Lower bounds from smaller clusters, for p p μ⁺ π⁻ π⁻

Five point charges move in continuous three-dimensional space, with H = Σ pᵢ²/2mᵢ + Σᵢ<ⱼ qᵢqⱼ/rᵢⱼ and ħ = 1. Particles 1 to 5 are p, p, π⁻, π⁻, μ⁺, with charges +1, +1, −1, −1, +1 and masses 8.88, 8.88, 1.321, 1.321, 1 in muon masses, so that energies are in muonic hartree. Only Coulomb forces act, and nothing decays. E is the bottom of the spectrum, at zero total momentum, with identical particles symmetric in space. Labels such as 13 name groups of particles. Bound E by splitting H.

Bounds are rounded outwards (lower ones down, upper ones up). Gaps, and percentages of them, come from the printed numbers.

If H is split into pieces, E is at least the sum of their ground energies. An attraction −g/r with kinetic energy νk²/2, where the momentum k is conjugate to the separation, has the ground energy −g²/(2ν). An isolated pair has ν = 1/mᵢ + 1/mⱼ:
attracting pairs | g | ν | energy alone
13, 14, 23, 24 | 1 | 1/8.88 + 1/1.321 | −0.5750
35, 45 | 1 | 1/1.321 + 1 | −0.2846

Drop the repulsions (12, 15, 25, 34) and divide each particle's kinetic energy equally among its attractions. Rounded down, the pairs get ν₁₃ = ν₁₄ = ν₂₃ = ν₂₄ = 0.3086; ν₃₅ = ν₄₅ = 0.7523, so E ≥ −½[4 × 1/0.3086 + 2 × 1/0.7523] ≥ −7.8102. Better, particle 1 gives 0.5 to 13 and 0.5 to 14; 2 gives 0.5 to 23 and 0.5 to 24; 3 gives 0.5 to 13 and 0.5 to 23; 4 gives 0.5 to 14 and 0.5 to 24; 5 gives 0.5 to 35 and 0.5 to 45. Then ν₁₃ = ν₁₄ = ν₂₃ = ν₂₄ = 0.4348; ν₃₅ = ν₄₅ = 0.5, and E ≥ −½[4 × 1/0.4348 + 2 × 1/0.5] ≥ −6.5999.

At zero total momentum p₁ can be eliminated, and any combination Σcₙpₙ with cⱼ − cᵢ = 1 (and c₁ = 0) is conjugate to the separation of i and j. A semidefinite program picks
k₁₃ = 0.324p₂ + p₃ + 0.207p₄ + 0.353p₅, ν₁₃ = 0.536
k₁₄ = 0.324p₂ + 0.207p₃ + p₄ + 0.353p₅, ν₁₄ = 0.536
k₂₃ = −0.324p₂ + 0.676p₃ − 0.117p₄ + 0.029p₅, ν₂₃ = 0.536
k₂₄ = −0.324p₂ − 0.117p₃ + 0.676p₄ + 0.029p₅, ν₂₄ = 0.536
k₃₅ = −0.249p₃ + 0.056p₄ + 0.751p₅, ν₃₅ = 0.864
k₄₅ = 0.056p₃ − 0.249p₄ + 0.751p₅, ν₄₅ = 0.864
To three decimals, Σνk² is 0.225p₂² + 0.868p₃² + 0.868p₄² + 1.109p₅² + 0.225p₂·p₃ + 0.225p₂·p₄ + 0.225p₂·p₅ + 0.226p₃·p₄ + 0.224p₃·p₅ + 0.224p₄·p₅, and twice the kinetic energy is 0.225p₂² + 0.87p₃² + 0.87p₄² + 1.113p₅² + 0.225p₂·p₃ + 0.225p₂·p₄ + 0.225p₂·p₅ + 0.225p₃·p₄ + 0.225p₃·p₅ + 0.225p₄·p₅. Unrounded, the latter minus the former is positive semidefinite. So E ≥ −½[4 × 1/0.536 + 2 × 1/0.864] ≥ −4.8888.

A triple can also keep part of a repulsion. Each takes a positive part of the kinetic form, which fixes its three ν (rounded here, with their shares of the isolated values; the rest of each is spent in triples that lack that pair). Its energy is at least inf (hφ)/φ for its Hamiltonian h and any φ > 0 (Barta). Here log φ is a polynomial of 255 terms in compactified distances, and Bernstein expansions verify the infimum. With optimized shares:
134 (and likewise 234): potential −0.35/r₁₃ − 0.35/r₁₄ + 0.425/r₃₄, with ν₁₃ = 0.2266 (26%), ν₁₄ = 0.2266 (26%), ν₃₄ = 0.0015 (0.099%). Its pair 13 alone would have −0.2703, and the triple is above −0.27176.
123 (and likewise 124): potential −0.41/r₁₃ − 0.41/r₂₃ + 0.5/r₁₂, with ν₁₃ = 0.3249 (37%), ν₂₃ = 0.3249 (37%), ν₁₂ = 0.0008 (0.36%). Its pair 13 alone would have −0.2587, and the triple is above −0.26028.
135 (and likewise 145, 235, 245): potential −0.24/r₁₃ − 0.435/r₃₅ + 0.5/r₁₅, with ν₁₃ = 0.1729 (20%), ν₃₅ = 0.5679 (32%), ν₁₅ = 0.1141 (10%). Its pair 13 alone would have −0.1666, and the triple is above −0.16732.
345: potential −0.13/r₃₅ − 0.13/r₄₅ + 0.15/r₃₄, with ν₃₅ = 0.2147 (12%), ν₄₅ = 0.2147 (12%), ν₃₄ < 0.0001. Its pair 35 alone would have −0.03936, and the triple is above −0.04203.
So E ≥ −2 × 0.27176 − 2 × 0.26028 − 4 × 0.16732 − 0.04203 ≥ −1.7754.

From above, the separately calculated fragments 1234 + 5 give E ≤ −1.2256, which 300 correlated Gaussians don't improve. Relative to that energy:
pieces | E ≥ | gap | seconds
pairs, equal shares | −7.8102 | 537% | –
pairs, tuned shares | −6.5999 | 439% | –
pairs, mixed momenta | −4.8888 | 299% | 0.05
triples | −1.7754 | 45% | 100
Thus −1.7754 ≤ E ≤ −1.2256, from the row for triples. Triples close 85% of the gap that pairs leave.

The rest is uncertified. The triples' own trial energies add up to −1.7658, so up to about 1.7% of their gap comes from bounding them, and the rest from the splitting. With the repulsions dropped, the best triples would give about −4.67. The last column is the loss, relative to |E|, of the best splitting without that triple and its copies.
triple | loss without it
134 (×2) | 28%
123 (×2) | 58%
135 (×4) | 54%
345 | 1.2%